Bazley's projection for a perturbed oscillator in three dimensions

(a) A particle in three dimensions has H = −∇² + V with V = V₀ + P, V₀ = 4r² and P = r⁴/(r² + 1) (ħ²/2m = 1). E₀ is its lowest energy with angular momentum ℓ = 2. Bound E₀ from below using only matrix elements of 1/P.
(b) As in (a), with P = r⁴/(r² + 2).
(c) As in (a), with P = r⁴/(r² + 4).

Bounds are rounded outwards (lower ones down, upper ones up). Gaps and percentages come from the rounded numbers as printed.

(a) Writing ψ = r²Yf(r), with Y a spherical harmonic, makes f a radial function in 7 dimensions, with ∇²f = f″ + 6f′/r and weight r⁶.

With V₀ alone the levels are eₙ = 2(4n + 7), so E₀ ≥ 14. As P > 0, Cauchy–Schwarz gives P ≥ Σ|φᵢ⟩(M⁻¹)ᵢⱼ⟨φⱼ| over the first few eigenfunctions, with Mᵢⱼ = (φᵢ, φⱼ/P). This leaves all other levels unmoved. Here 1/P = 1/r² + 1/r⁴. In units of ‖φ₀‖², integrals are averages over e^(−2r²), with ⟨rⁿ⁺²⟩/⟨rⁿ⟩ = (n + 7)/4.

Start with φ₀ = e^(−r²):
  M₀₀ = ⟨1/r⁴ + 1/r²⟩ = 16/15 + 4/5 = 28/15
The lowest level moves to 14 + 15/28 = 407/28, which is under e₁ = 22 and so bounds E₀.

Add φ₁ = (1 − 4r²/7)e^(−r²), of energy 22 and squared norm 2/7:
  M₀₁ = ⟨1/r⁴ + 3/(7r²) − 4/7⟩ = 16/15 + 12/35 − 4/7 = 88/105
  M₁₁ = ⟨1/r⁴ − 1/(7r²) − 40/49 + 16r²/49⟩ = 16/15 − 4/35 − 40/49 + 4/7 = 104/147
On this span the operator is diag(e) + M⁻¹diag(‖φ‖²) = [[4301/284, −55/142], [−385/284, 6493/284]]. Its characteristic equation 1136E² − 43176E + 392733 = 0 has no root below 15.0769, which is under e₂ = 30 and so bounds E₀.

Upper bound. Take f = (1 + r²)φ with φ = e^(−3r²/2), where the prefactor cancels the denominator of P. Averaging over the normalized φ², ⟨rⁿ⁺²⟩/⟨rⁿ⟩ = (n + 7)/6, so ⟨r²⟩ = 7/6, ⟨r⁴⟩ = 7/4 and ⟨r⁶⟩ = 77/24. Then
  norm = ⟨r⁴ + 2r² + 1⟩ = 7/4 + 7/3 + 1 = 61/12
  kinetic = ⟨9r⁶ + 6r⁴ + r²⟩ = 231/8 + 21/2 + 7/6 = 973/24
  potential = ⟨5r⁶ + 9r⁴ + 4r²⟩ = 385/24 + 63/4 + 14/3 = 875/24
and E₀ ≤ (973/24 + 875/24)/(61/12) = 924/61 < 15.1476.

So 15.0769 ≤ E₀ ≤ 15.1476, a gap of 6.5% of the shift that P causes (1.08). Numerically (uncertified) E₀ ≈ 15.08019. On the same scale the lower bounds 14.0000, 14.5357 and 15.0769 miss it by 100%, 50% and 0.30%, and the upper by 6.2%.

(b) With V₀ alone the levels are eₙ = 2(4n + 7), so E₀ ≥ 14. Here 1/P = 1/r² + 2/r⁴.

Start with φ₀ = e^(−r²):
  M₀₀ = ⟨2/r⁴ + 1/r²⟩ = 32/15 + 4/5 = 44/15
The lowest level moves to 14 + 15/44 = 631/44, which is under e₁ = 22 and so bounds E₀.

Add φ₁ = (1 − 4r²/7)e^(−r²), of energy 22 and squared norm 2/7:
  M₀₁ = ⟨2/r⁴ − 1/(7r²) − 4/7⟩ = 32/15 − 4/35 − 4/7 = 152/105
  M₁₁ = ⟨2/r⁴ − 9/(7r²) − 24/49 + 16r²/49⟩ = 32/15 − 36/35 − 24/49 + 4/7 = 872/735
On this span the operator is diag(e) + M⁻¹diag(‖φ‖²) = [[9449/636, −95/318], [−665/636, 14377/636]]. Its characteristic equation 2544E² − 95304E + 853597 = 0 has no root below 14.8168, which is under e₂ = 30 and so bounds E₀.

Upper bound. Take f = (2 + r²)φ with φ = e^(−4r²/3), where the prefactor cancels the denominator of P. Averaging over the normalized φ², ⟨rⁿ⁺²⟩/⟨rⁿ⟩ = 3(n + 7)/16, so ⟨r²⟩ = 21/16, ⟨r⁴⟩ = 567/256 and ⟨r⁶⟩ = 18711/4096. Then
  norm = ⟨r⁴ + 4r² + 4⟩ = 567/256 + 21/4 + 4 = 2935/256
  kinetic = ⟨64r⁶/9 + 160r⁴/9 + 100r²/9⟩ = 2079/64 + 315/8 + 175/12 = 16597/192
  potential = ⟨5r⁶ + 18r⁴ + 16r²⟩ = 93555/4096 + 5103/128 + 21 = 342867/4096
and E₀ ≤ (16597/192 + 342867/4096)/(2935/256) < 14.8411.

So 14.8168 ≤ E₀ ≤ 14.8411, a gap of 2.9% of the shift that P causes (0.824). Numerically (uncertified) E₀ ≈ 14.82428. On the same scale the lower bounds 14.0000, 14.3409 and 14.8168 miss it by 100%, 59% and 0.91%, and the upper by 2.0%.

(c) With V₀ alone the levels are eₙ = 2(4n + 7), so E₀ ≥ 14. Here 1/P = 1/r² + 4/r⁴.

Start with φ₀ = e^(−r²):
  M₀₀ = ⟨4/r⁴ + 1/r²⟩ = 64/15 + 4/5 = 76/15
The lowest level moves to 14 + 15/76 = 1079/76, which is under e₁ = 22 and so bounds E₀.

Add φ₁ = (1 − 4r²/7)e^(−r²), of energy 22 and squared norm 2/7:
  M₀₁ = ⟨4/r⁴ − 9/(7r²) − 4/7⟩ = 64/15 − 36/35 − 4/7 = 8/3
  M₁₁ = ⟨4/r⁴ − 25/(7r²) + 8/49 + 16r²/49⟩ = 64/15 − 20/7 + 8/49 + 4/7 = 1576/735
On this span the operator is diag(e) + M⁻¹diag(‖φ‖²) = [[25121/1724, −175/862], [−1225/1724, 38593/1724]]. Its characteristic equation 6896E² − 254856E + 2248413 = 0 has no root below 14.552, which is under e₂ = 30 and so bounds E₀.

Upper bound. Take f = (4 + r²)φ with φ = e^(−5r²/4), where the prefactor cancels the denominator of P. Averaging over the normalized φ², ⟨rⁿ⁺²⟩/⟨rⁿ⟩ = (n + 7)/5, so ⟨r²⟩ = 7/5, ⟨r⁴⟩ = 63/25 and ⟨r⁶⟩ = 693/125. Then
  norm = ⟨r⁴ + 8r² + 16⟩ = 63/25 + 56/5 + 16 = 743/25
  kinetic = ⟨25r⁶/4 + 40r⁴ + 64r²⟩ = 693/20 + 504/5 + 448/5 = 4501/20
  potential = ⟨5r⁶ + 36r⁴ + 64r²⟩ = 693/25 + 2268/25 + 448/5 = 5201/25
and E₀ ≤ (4501/20 + 5201/25)/(743/25) = 43309/2972 < 14.5724.

So 14.5520 ≤ E₀ ≤ 14.5724, a gap of 3.6% of the shift that P causes (0.569). Numerically (uncertified) E₀ ≈ 14.56872. On the same scale the lower bounds 14.0000, 14.1973 and 14.5520 miss it by 100%, 65% and 2.9%, and the upper by 0.65%.